Matching powers in a factorization for a linear rotor in an axial field

(a) A linear rotor has H = L² + V with V = cos θ − (9/4) cos²θ + cos³θ − (1/4) cos⁴θ, in units of its rotational constant. E₀ is its lowest energy. Choose the factorization so as to cancel as much of V as possible. Does it give E₀ exactly?
(b) As in (a), with V = −2 cos²θ + 2 cos³θ − cos⁴θ.
(c) As in (a), with V = −cos θ − (13/4) cos²θ + 3 cos³θ − (9/4) cos⁴θ.

Bounds are rounded outwards (lower ones down, upper ones up). Gaps and percentages come from the rounded numbers as printed.

(a) The ground state has no node, so work among functions of θ alone. Here ∇²ψ = ψ″ + ψ′ cot θ, with weight sin θ. With c = cos θ ∈ [−1, 1], V = −c⁴/4 + c³ − 9c²/4 + c.

For real W(θ), integrating ‖ψ′ + Wψ‖² by parts gives H = A†A + U, with A = d/dθ + W and U = V + div W − W², where div W = W′ + W cot θ. As A†A ≥ 0, E₀ ≥ inf U, and a number lies under U if the difference can be written with no negative term. Take W = (ac + b) sin θ, and cancel the coefficients in U of
  c⁴: a² − 1/4 = 0, take a = 1/2
  c³: 2ab + 1 = b + 1 = 0, so b = −1

With W = (c/2 − 1) sin θ,
  div W = 3c²/2 − 2c − 1/2 and W² = −c⁴/4 + c³ − 3c²/4 − c + 1
  U = −3/2
is constant. A annihilates χ = exp(−∫W), and χ is smooth and bounded. So E₀ = −3/2 exactly.

For comparison: take ψ = 1 − 3c/2 + c², so that ψ′ = (3/2 − 2c) sin θ. Averaging over the normalized measure, ⟨cⁿ⁺²⟩/⟨cⁿ⟩ = (n + 1)/(n + 3) and odd moments vanish, so ⟨c²⟩ = 1/3, ⟨c⁴⟩ = 1/5, ⟨c⁶⟩ = 1/7 and ⟨c⁸⟩ = 1/9. Then
  norm = ⟨c⁴ − 3c³ + 17c²/4 − 3c + 1⟩ = 1/5 + 17/12 + 1 = 157/60
  kinetic = ⟨−4c⁴ + 6c³ + 7c²/4 − 6c + 9/4⟩ = −4/5 + 7/12 + 9/4 = 61/30
  potential = ⟨−c⁸/4 + 7c⁷/4 − 101c⁶/16 + 51c⁵/4 − 253c⁴/16 + 12c³ − 21c²/4 + c⟩ = −1/36 − 101/112 − 253/80 − 7/4 = −7361/1260
and E₀ ≤ (61/30 − 7361/1260)/(157/60) = −4799/3297 < −1.455. That is too high by 1.5% of the zero-point energy (3.00).

(b) With c = cos θ ∈ [−1, 1], V = −c⁴ + 2c³ − 2c².

Take W = (ac + b) sin θ, and cancel the coefficients in U of
  c⁴: a² − 1 = 0, take a = 1
  c³: 2ab + 2 = 2b + 2 = 0, so b = −1

With W = (c − 1) sin θ,
  div W = 3c² − 2c − 1 and W² = −c⁴ + 2c³ − 2c + 1
  U = c² − 2
  U + 2 = c² ≥ 0
so E₀ ≥ −2, though not with equality, as U isn't constant.

It pays to cancel less. For W = (9c/8 − 5/8) sin θ,
  div W = 27c²/8 − 5c/4 − 9/8 and W² = −81c⁴/64 + 45c³/32 + 7c²/8 − 45c/32 + 25/64
  U = 17c⁴/64 + 19c³/32 + c²/2 + 5c/32 − 97/64
  U + 39/25 = (17/64)c²(c + 19/17)² + (183/1088)(c + 85/183)² + 37/4575 ≥ 0
so E₀ ≥ −39/25 = −1.56.

Upper bound. The mean energy of any trial state is at least E₀. Take ψ = 1 − c, so that ψ′ = sin θ. Averaging over the normalized measure, ⟨cⁿ⁺²⟩/⟨cⁿ⟩ = (n + 1)/(n + 3) and odd moments vanish, so ⟨c²⟩ = 1/3, ⟨c⁴⟩ = 1/5 and ⟨c⁶⟩ = 1/7. Then
  norm = ⟨c² − 2c + 1⟩ = 1/3 + 1 = 4/3
  kinetic = ⟨−c² + 1⟩ = −1/3 + 1 = 2/3
  potential = ⟨−c⁶ + 4c⁵ − 7c⁴ + 6c³ − 2c²⟩ = −1/7 − 7/5 − 2/3 = −232/105
and E₀ ≤ (2/3 − 232/105)/(4/3) = −81/70 < −1.157.

A more flexible state does better. Take ψ = 1 − c + c², so that ψ′ = (1 − 2c) sin θ. With ⟨c⁸⟩ = 1/9 as well,
  norm = ⟨c⁴ − 2c³ + 3c² − 2c + 1⟩ = 1/5 + 1 + 1 = 11/5
  kinetic = ⟨−4c⁴ + 4c³ + 3c² − 4c + 1⟩ = −4/5 + 1 + 1 = 6/5
  potential = ⟨−c⁸ + 4c⁷ − 9c⁶ + 12c⁵ − 11c⁴ + 6c³ − 2c²⟩ = −1/9 − 9/7 − 11/5 − 2/3 = −1343/315
and E₀ ≤ (6/5 − 1343/315)/(11/5) = −965/693 < −1.392.

So −1.560 ≤ E₀ ≤ −1.392, a gap of 4.7% of the zero-point energy (3.54). Numerically (uncertified) E₀ ≈ −1.4591. On the same scale the lower bounds −2.000 and −1.560 miss it by 15% and 2.9%, and the upper bounds −1.157 and −1.392 by 8.5% and 1.9%.

(c) With c = cos θ ∈ [−1, 1], V = −9c⁴/4 + 3c³ − 13c²/4 − c.

Take W = (ac + b) sin θ, and cancel the coefficients in U of
  c⁴: a² − 9/4 = 0, take a = 3/2
  c³: 2ab + 3 = 3b + 3 = 0, so b = −1

With W = (3c/2 − 1) sin θ,
  div W = 9c²/2 − 2c − 3/2 and W² = −9c⁴/4 + 3c³ + 5c²/4 − 3c + 1
  U = −5/2
is constant. A annihilates χ = exp(−∫W), and χ is smooth and bounded. So E₀ = −5/2 exactly.

For comparison: take ψ = 1 − 2c + 2c², so that ψ′ = (2 − 4c) sin θ. Averaging over the normalized measure, ⟨cⁿ⁺²⟩/⟨cⁿ⟩ = (n + 1)/(n + 3) and odd moments vanish, so ⟨c²⟩ = 1/3, ⟨c⁴⟩ = 1/5, ⟨c⁶⟩ = 1/7 and ⟨c⁸⟩ = 1/9. Then
  norm = ⟨4c⁴ − 8c³ + 8c² − 4c + 1⟩ = 4/5 + 8/3 + 1 = 67/15
  kinetic = ⟨−16c⁴ + 16c³ + 12c² − 16c + 4⟩ = −16/5 + 4 + 4 = 24/5
  potential = ⟨−9c⁸ + 30c⁷ − 55c⁶ + 55c⁵ − 129c⁴/4 + 8c³ + 3c²/4 − c⟩ = −1 − 55/7 − 129/20 + 1/4 = −527/35
and E₀ ≤ (24/5 − 527/35)/(67/15) = −1077/469 < −2.296. That is too high by 4.1% of the zero-point energy (5.00).